Frustrating spins 5/2 on a centred triangle

All 4 sites have spin s = 5/2. H = Σ J Sᵢ·Sⱼ over 6 bonds:
J = 2 on 1–2
J = 1 on 2–3, 2–4
J = x on 1–3, 1–4, 3–4
As x rises from 0, bound the first point x* at which the ground state's total spin changes.

Bounds are rounded outwards (lower ones down, upper ones up), and the intercepts and slopes of the states' lines are rounded up. Percentages come from the printed bounds.

Write H = A + xB. For x ≤ 0, Lieb–Mattis applies to the sublattices {1,3,4} and {2}, of spins 3×5/2 = 15/2 and 5/2, so S = 5. Let E be the lowest energy with S = 5, and F that of the other 10 sectors. Certified diagonalization (<0.1 s) gives, at x = 0:
S | multiplets | energy ≥ | slope ⟨B⟩ ≤
1 | 15 | −19.433 | −5.362
2 | 21 | −21.626 | −0.918
3 | 24 | −23.916 | 4.552
4 | 24 | −26.260 | 11.036
5 | 21 | −28.637 | 18.528
6 | 15 | −20.913 | 18.319
7 | 10 | −11.770 | 18.173
8 | 6 | −1.130 | 18.156
The 3 sectors left out have energy ≥ −17.501.

Split B into solvable pieces, with S(…) summing spins:
  0.5 S(1,3,4)² ≥ 0.5×(1/2)×(3/2) = 0.375
Subtract the squares' s(s+1) terms, 1.5×8.75 = 13.125. So B ≥ 0.375 − 13.125 = −12.75. By Weyl, F ≥ −26.26 − 12.75x while E's state at x = 0 gives E ≤ −28.636 + 18.528x, so x* ≥ 2.376/31.278 ≥ 0.0759.

E and F are concave, so they lie above their chords and below their states' lines ⟨A⟩ + x⟨B⟩. The spin holds while one of E's lines is under F's chords, and has changed once one of F's lines is under E's chords. A coarse scan first finds the spin changed at x = 0.5, so start there.
x = 0.5: E ≥ −19.441 with line −28.523 + 18.166x, and F ≥ −22.152 (S = 1) with line −19.37 − 5.561x.
  −28.636 + 18.528x minus F's chord is −2.376 at 0 and 2.78 at 0.5, so x* ≥ 0.5×2.376/5.156 ≥ 0.230.
  S = 4's line from x = 0, −26.259 + 11.036x, minus E's chord is 2.378 at 0 and −1.3 at 0.5, so x* ≤ 0.5×2.378/3.678 ≤ 0.324.
x = 0.3: E ≥ −23.098 with line −28.61 + 18.379x, and F ≥ −22.968 (S = 4) with line −26.235 + 10.894x.
  [0, 0.3] is safe: at worst, at 0.3, −23.096 < −22.968.
  −28.61 + 18.379x minus F's chord is −0.1283 at 0.3 and 2.7315 at 0.5, so x* ≥ 0.3 + 0.2×0.1283/2.8598 ≥ 0.3089.
  −26.235 + 10.894x minus E's chord is 0.1312 at 0.3 and −1.347 at 0.5, so x* ≤ 0.3 + 0.2×0.1312/1.4782 ≤ 0.3178.
x = 0.32: E ≥ −22.7302 with line −28.6062 + 18.3628x, and F ≥ −22.7494 (S = 4) with line −26.2307 + 10.8792x.
  −28.6062 + 18.3628x minus F's chord is −0.12936 at 0.3 and 0.019296 at 0.32, so x* ≥ 0.3 + 0.02×0.12936/0.148656 ≥ 0.3174.
  −26.2307 + 10.8792x minus E's chord is 0.13106 at 0.3 and −0.019156 at 0.32, so x* ≤ 0.3 + 0.02×0.13106/0.150216 ≤ 0.3175.

So 0.3174 ≤ x* ≤ 0.3175. The width is 0.032% of the lower end, and Weyl's bound reached 24% of that end. To first order in x, S = 4 would cross at (−26.26 + 28.637)/(18.528 − 11.036) ≈ 0.317. Classical spins start to cant near 0.333. Further diagonalization finds a ground state with S = 4 at x = 0.319; S = 1 at x = 0.5; S = 0 at x = 1 and 1.5; S = 1 at x = 2 and 3; S = 2 at x = 5 and 10.